Ground-state bootstrap of an anharmonic well in a magnetic field

A spinless particle of unit mass and charge moves in ℝ², with ħ = 1, in a uniform field B = 0.5 across the plane. H = ½(p − A)² + V, with A = ½B(−y, x) and
  V = 0.1x⁴ + y⁴ − 0.25x²y².
Bound the ground energy E₀ on both sides.

Bounds, including those on V and trial energies, are rounded outwards (lower ones down, upper ones up). Widths, growth factors and percentages come from the printed numbers, and keep two significant digits.

Expanded,
  H = 0.5p_x² + 0.5p_y² − 0.25xp_y + 0.25yp_x + 0.1x⁴ − 0.25x²y² + y⁴ + 0.03125x² + 0.03125y².
Means are averaged over the symmetries (x, y) → (−x, −y); y → −y with complex conjugation. The equations of motion are
  i[H, x] = p_x + 0.25y
  i[H, y] = p_y − 0.25x
  i[H, p_x] = 0.25p_y − 0.4x³ + 0.5xy² − 0.0625x
  i[H, p_y] = −0.25p_x + 0.5x²y − 4y³ − 0.0625y
and stationarity gives
  O = xy: ⟨xp_y⟩ + ⟨yp_x⟩ − 0.25⟨x²⟩ + 0.25⟨y²⟩ = 0
  O = xp_x: (80⟨p_x²⟩ + 20⟨xp_y⟩ + 20⟨yp_x⟩ − 32⟨x⁴⟩ + 40⟨x²y²⟩ − 5⟨x²⟩)/80 = 0
  O = yp_y: (16⟨p_y²⟩ − 4⟨xp_y⟩ − 4⟨yp_x⟩ + 8⟨x²y²⟩ − 64⟨y⁴⟩ − ⟨y²⟩)/16 = 0
No operator lowers the ground energy, so ⟨O†[H, O]⟩ ≥ 0:
  O = x − iy: −⟨xp_y⟩ + ⟨yp_x⟩ + 0.25⟨x²⟩ + 0.25⟨y²⟩ + 1 ≥ 0
  O = p_x + ip_y: (−20⟨p_x²⟩ − 20⟨p_y²⟩ + 32⟨x³p_y⟩ + 40⟨x²yp_x⟩ − 40⟨xy²p_y⟩ − 320⟨y³p_x⟩ + 5⟨xp_y⟩ − 5⟨yp_x⟩ + 28⟨x²⟩ + 460⟨y²⟩ + 5)/80 ≥ 0
  O = p_x − ip_y: (20⟨p_x²⟩ + 20⟨p_y²⟩ − 32⟨x³p_y⟩ − 40⟨x²yp_x⟩ + 40⟨xy²p_y⟩ + 320⟨y³p_x⟩ − 5⟨xp_y⟩ + 5⟨yp_x⟩ + 28⟨x²⟩ + 460⟨y²⟩ + 5)/80 ≥ 0
  O = p_x − ix: (−160⟨p_x²⟩ + 40⟨xp_y⟩ − 40⟨yp_x⟩ − 64⟨x⁴⟩ + 80⟨x²y²⟩ + 86⟨x²⟩ − 40⟨y²⟩ + 85)/160 ≥ 0
  O = p_y − iy: (−32⟨p_y²⟩ + 8⟨xp_y⟩ − 8⟨yp_x⟩ + 16⟨x²y²⟩ − 128⟨y⁴⟩ − 8⟨x²⟩ + 190⟨y²⟩ + 17)/32 ≥ 0
Products of x and p are Weyl-ordered.

The lowest Landau level and V ≥ −0.001, which a sum of squares proves, give E₀ ≥ 0.249. With mixed moments, H equals 0.6 + Σ v†Gv, where the positive pivots of G's Gaussian elimination show that it is a sum of squares:
  v = (y², x², 1), G = [1, −0.125, −0.302375; −0.125, 0.1, −0.051375; −0.302375, −0.051375, 0.213], pivots ≈ 1.0, 0.084, 0.027
    v†Gv = 0.1x⁴ − 0.25x²y² + y⁴ − 0.10275x² − 0.60475y² + 0.213
  v = (p_y, ip_x, iy, x), G = [0.5, −0.153, −0.56, −0.125; −0.153, 0.5, 0.125, 0.253; −0.56, 0.125, 0.636, 0.118; −0.125, 0.253, 0.118, 0.134], pivots ≈ 0.50, 0.45, 0.0041, 9.9×10⁻⁴
    v†Gv = 0.5p_x² + 0.5p_y² − 0.25xp_y + 0.25yp_x + 0.134x² + 0.636y² − 0.813
So E₀ ≥ 0.6.

By themselves, squares O†O with O above weight 2 add nothing, since their leading terms can't cancel. They count in the rows that impose both ⟨O†O⟩ ≥ 0 and ⟨O†[H, O]⟩ ≥ 0. The weights are 1 for x and y and 2 for each momentum. The table has the least and greatest ⟨H⟩ that the constraints allow, for all O up to a weight, from exactly checked semidefinite duals. The width between them is relative to E₀ − min V ≈ 0.955.

constraints | free moments | lower | upper | width | seconds
squares only | 9 | 0.630 | none | — | 0.02
both, weight 2 | 7 | 0.630 | 1.559 | 0.97 | 0.04
both, weight 3 | 15 | 0.9507 | 1.000 | 0.052 | 0.07
both, weight 4 | 24 | 0.954823 | 0.95579 | 0.0010 | 0.2
both, weight 5 | 39 | 0.95485385 | 0.9548569 | 3.2×10⁻⁶ | 0.6
both, weight 6 | 55 | 0.954854034 | 0.954854053 | 2.0×10⁻⁸ | 2

A trial state with 46 oscillator states a mode gives E₀ ≤ 0.954854036. With constraints left out at weight 4, each bound's distance from the opposite end of the best interval, [0.954854034, 0.954854036], grows by the factor in brackets:

restriction | lower | upper
momenta appear in no product | 0.9457 (×290) | 1.559 (×650)
no product of two momenta | 0.95457 (×9.2) | 0.9561 (×1.3)
no O above weight 2 mixes variables | 0.9521 (×89) | 0.967 (×13)
⟨O†[H, O]⟩ ≥ 0 only to weight 3, stationarity kept | 0.9507 (×130) | 1.000 (×48)
⟨O†O⟩ only to weight 3 | 0.9510 (×120) | 0.972 (×18)

With ⟨H⟩ at most the trial state's energy, the constraints bound other means, beside uncertified values.

mean of | certified at weight 4 | an optimum with squares only
L = xp_y − yp_x | [0.03854, 0.03881] | 0.065
x² + y² | [0.96511, 0.96601] | 1.49
x² − y² | [0.37329, 0.37419] | 0.62
(x² + y²)² | [1.8417, 1.8442] | 2.21

The trial states (x + iy)ᵐ exp(−(x² + y²)/4v) have energies
  m = 0: 0.25/v + 0.0625v + 3.05v² ≤ 1.110 at v = 0.34
  m = 1: 0.5/v − 0.25 + 0.125v + 9.15v² ≤ 2.278 at v = 0.3
At B = 0, weight 4 and a trial state put the ground energy in [0.929289, 0.929325], so the diamagnetic shift is in [0.0255290, 0.0255651]. Keeping the zero-field state adds B²⟨x² + y²⟩/8 ≈ 0.03063, which is 20% above the shift's upper bound. In other fields, at weight 4:

B | E₀ | ⟨xp_y − yp_x⟩
0.25 | [0.9357, 0.9368] | [0.0190, 0.0200]
0.75 | [0.98620, 0.98712] | [0.0560, 0.0578]
1 | [1.02920, 1.03008] | [0.0730, 0.0751]